Weighted clusters for a compass-type model on the J₁–J₂–J₃ honeycomb lattice, K = (1, 1, 0.2)

Spins 1/2 with Pauli matrices σ = (X, Y, Z) sit on the infinite J₁–J₂–J₃ honeycomb lattice. Its 2D cell has two sites (A1, A2), and A2(−1,0) is A2 shifted by (−1,0) cells. Each cell's twelve bonds form three symmetry classes:
class 1, K₁ = 1: x-bonds A1–A2, A1–A2(−1,0), A1–A2(0,−1) (first neighbours, making a connected net)
class 2, K₂ = 1: y-bonds A1–A1(1,0), A1–A1(0,1), A1–A1(1,−1), A2–A2(1,0), A2–A2(0,1), A2–A2(1,−1) (second neighbours, making separate nets)
class 3, K₃ = 0.2: z-bonds A1–A2(1,−1), A1–A2(−1,1), A1–A2(−1,−1) (third neighbours, making separate nets)
H = Σ K σᵞᵢσᵞⱼ counts each bond once. Here γ is the bond's own axis. Bound the ground-state energy per site, e.

Bounds are rounded outwards (lower ones down, upper ones up). Unless stated otherwise, gaps and percentages come from the printed numbers.

Let k₁, k₂, k₃ be the means of ⟨σᵞσᵞ⟩ over each class. Then e = 1.5 k₁ + 3k₂ + 0.3 k₃. A site's half of its bonds splits by axis into anticommuting sums, with norms (1.5, 3, 0.3) at A1. Their squares add, so e ≥ −√(1.5² + 3² + 0.3²) ≥ −3.3675.

Any state bounds e from above. These repeat a unit along the given cell vectors, perhaps with commuting or disjoint gates on top, so that interval arithmetic can evaluate them on the infinite lattice.
optimized unit | repeated by | e ≤
two unentangled spins | (1,0) (0,1) | −1.5 + 10⁻⁶
two spins with 12 commuting gates exp(−iθSᶻSᶻ), one a bond, in local axes | (1,0) (0,1) | −1.6839
one 16-site cluster | (3,−2) (1,2) | −1.6248
one 16-site cluster joined by four 4-site gates | (3,−2) (1,2) | −1.6761

For Anderson's cluster bound, spread one cell's total couplings, 3 for k₁, 6 for k₂ and 0.6 for k₃, over the matching terms in a cluster, to make an operator W. Averaged over its symmetry copies, ⟨W⟩ = 2e in the ground state, so e ≥ λ/2 for its lowest eigenvalue λ. The weights can be tuned, and other terms added with weights that cancel over equivalent places, since neither changes that average. These are six of 50 clusters tried with tuned weights, each the best trade-off of bound and simplicity in its size range, except IV, picked as a weaker contrast:
I, A1 with four of its twelve neighbours: A1, A2, A2(−1,0), A2(0,−1), A2(−1,−1)
II, A1 with six of its twelve neighbours: A1, A2, A2(−1,0), A2(0,−1), A2(−1,−1), A1(−1,0), A1(0,−1)
III, A1 with eight of its twelve neighbours: A1, A2, A2(−1,0), A2(0,−1), A2(−1,−1), A1(−1,0), A1(0,−1), A1(1,−1), A1(−1,1)
IV, a class-2 triangle with six of its 19 neighbours: A1, A1(1,0), A1(0,1), A2(1,0), A2(−1,0), A2(0,1), A2(0,−1), A2(1,−1), A2(−1,1)
V, a tetrahedron with seven of its 20 neighbours: A1, A2, A1(1,0), A1(1,−1), A1(0,1), A2(0,1), A2(−1,1), A2(1,0), A2(−1,0), A1(1,1), A1(−1,1)
VI, a square with ten of its 24 neighbours: A1, A1(1,0), A2(0,1), A2(−1,1), A2, A1(0,1), A2(1,0), A2(−1,0), A1(1,1), A1(−1,1), A2(0,−1), A1(0,2), A2(1,−1), A1(−1,2)

The table has certified lower bounds on e, with the number of free weights in brackets. The gap is from a row's best bound to the best trial state's energy, relative to that energy's magnitude, 1.6839.
cluster | sites | bonds by class | equal weights | tuned weights | added pair terms | added four-site terms | gap | seconds
I | 5 | 3+5+1 | −2.3270 | −2.1103 (3) | −2.0387 (9) | −2.0300 (15) | 21% | <0.1
II | 7 | 7+8+3 | −2.0353 | −1.9634 (8) | −1.8924 (24) | −1.8571 (165) | 10% | 0.8
III | 9 | 9+12+5 | −1.9732 | −1.8860 (12) | −1.8360 (45) | not run | 9.0% | 1
IV | 9 | 6+9+6 | −2.5893 | −2.0737 (2) | −1.9965 (6) | −1.9844 (12) | 18% | 0.5
V | 11 | 11+16+7 | −1.9158 | −1.8333 (16) | −1.8093 (72) | not run | 7.4% | 25
VI | 14 | 15+24+10 | −1.9169 | −1.7889 (12) | −1.7774 (57)* | not run | 5.6% | 65
A * marks a search that stopped early. On VI, tuned weights close 55% of the gap from −1.9169 and added pair terms 4.9%. The 7 sites of II beat the 9 of IV by 0.1273.

Number the sites of VI from 1 to 14. Each row's terms share its weight evenly.
for | terms | equal weight | mean in a ground state of that W | tuned weight
k₁ | 1–5, 2–5, 3–6, 4–6 | 0.8 | −0.736 | 1.42
k₁ | 1–8, 2–7, 3–9, 4–10 | 0.8 | −0.634 | 0.22
k₁ | 1–11, 2–13, 3–12, 4–14 | 0.8 | −0.555 | 0.12
k₁ | 5–6 | 0.2 | −0.872 | 1
k₁ | 7–9, 8–10 | 0.4 | −0.598 | 0.24
k₂ | 1–2, 3–4 | 0.5 | −0.384 | 0.45
k₂ | 1–6, 2–6, 3–5, 4–5 | 1 | −0.108 | 1.81
k₂ | 1–10, 2–9, 3–7, 4–8 | 1 | −0.449 | 0.7
k₂ | 5–7, 5–8, 6–9, 6–10 | 1 | −0.090 | 1.44
k₂ | 5–11, 5–13, 6–12, 6–14 | 1 | −0.064 | 1.15
k₂ | 7–13, 8–11, 9–12, 10–14 | 1 | −0.589 | 0.34
k₂ | 11–13, 12–14 | 0.5 | −0.680 | 0.11
k₃ | 1–4, 2–3 | 0.12 | −0.070 | 0.08
k₃ | 1–13, 2–11, 3–14, 4–12 | 0.24 | −0.077 | 0.11
k₃ | 5–9, 5–10, 6–7, 6–8 | 0.24 | −0.087 | 0.41
Equal weights let k₂ be −0.680 on 11–13 but −0.064 on the equivalent 5–11. Tuning gives these two terms the weights 0.055 and 0.29, and both means become −0.186 in a mixture of the tuned W's lowest states. With these rounded weights, interval Cholesky factorization proves W ≥ −3.5779, so e ≥ −1.7890. The table's −1.7889 comes from a separate certificate, with the weights tuned to seven decimals.

That optimum still tells apart operators that the lattice makes equivalent. Added terms equalize the sets (a) and (b) in turn, each the best of up to four tried, using twelve of the 45 further free weights.
set | added terms | mean just before its turn | weight
(a) | X₁X₂, X₃X₄ | 0.854 | 0.32
(a) | X₁X₆, X₄X₅, X₃X₅, X₂X₆ | 0.831 | −0.18
(a) | X₂X₉, X₃X₇, X₄X₈, X₁X₁₀ | 0.834 | 0.33
(a) | X₅X₇, X₆X₉, X₅X₈, X₆X₁₀ | 0.802 | −0.51
(a) | X₅X₁₃, X₆X₁₂, X₅X₁₁, X₆X₁₄ | 0.799 | −0.25
(a) | X₈X₁₁, X₁₀X₁₄, X₉X₁₂, X₇X₁₃ | 0.814 | 0.19
(a) | X₁₁X₁₃, X₁₂X₁₄ | 0.811 | 0.1
(b) | Z₁Z₂, Z₃Z₄ | 0.149 | −0.02
(b) | Z₁Z₆, Z₄Z₅, Z₃Z₅, Z₂Z₆ | 0.164 | 0.26
(b) | Z₂Z₉, Z₃Z₇, Z₄Z₈, Z₁Z₁₀ | 0.148 | −0.06
(b) | Z₅Z₇, Z₆Z₉, Z₅Z₈, Z₆Z₁₀ | 0.163 | 0.11
(b) | Z₅Z₁₃, Z₆Z₁₂, Z₅Z₁₁, Z₆Z₁₄ | 0.158 | −0.14
(b) | Z₈Z₁₁, Z₁₀Z₁₄, Z₉Z₁₂, Z₇Z₁₃ | 0.146 | −0.09
(b) | Z₁₁Z₁₃, Z₁₂Z₁₄ | 0.145 | −0.06
The 15 earlier weights are now 1.49, 0.41, 0.28, 0.67, 0.15, 0.5, 2.03, 0.7, 1.43, 0.95, 0.32, 0.07, 0.08, 0.08, 0.44. With this rounding, W ≥ −3.5609, so e ≥ −1.7805, a gain of 0.0085. With unrounded weights, the two steps bring 86% and 14% of the gain. The table's −1.7774 comes from a separate certificate, with all 57 free weights tuned to seven decimals.

The best lower bound is the table's entry for VI with added pair terms, whose certificate isn't printed. So −1.7774 ≤ e ≤ −1.6839, which is 0.1839 to 0.2774 below the unentangled state's −1.5. Diagonalizing 16 sites with periods (3,−2) (1,2) gives an uncertified −1.6756, which the upper bound rules out for the infinite lattice.
uncertified mean | optimum of cluster VI | best trial state | difference × coefficient in e
k₁ | −0.8101 | −0.9113 | −0.1518
k₂ | −0.1836 | −0.1057 | 0.2337
k₃ | −0.0368 | 0.0000 | 0.0110
The last column adds up to 0.0929, which differs from cluster VI's gap of 0.0935 as its optimum's means are only approximate.

Retuning cluster V, without added terms, at other values of K₂ gives these bounds, beside its uncertified means:
K₂ | e ≥ | k₁ | k₂ | k₃
0.25 | −1.5301 | −0.98 | −0.06 | −0.05
0.5 | −1.5960 | −0.94 | −0.11 | −0.05
0.75 | −1.6986 | −0.88 | −0.16 | −0.06
1.25 | −1.9973 | −0.73 | −0.24 | −0.07
1.5 | −2.1849 | −0.65 | −0.26 | −0.08
2 | −2.6043 | −0.55 | −0.29 | −0.08
Used as a trial state at another K₂, the original ground state has energy e + (3k₂)(K₂ − 1), which can't be below that row's bound. Since e ≤ −1.6839, K₂ = 2 gives k₂ ≥ (−2.6043 + 1.6839)/3 ≥ −0.307 and K₂ = 0.25 gives k₂ ≤ (−1.5301 + 1.6839)/(−2.25) ≤ −0.068.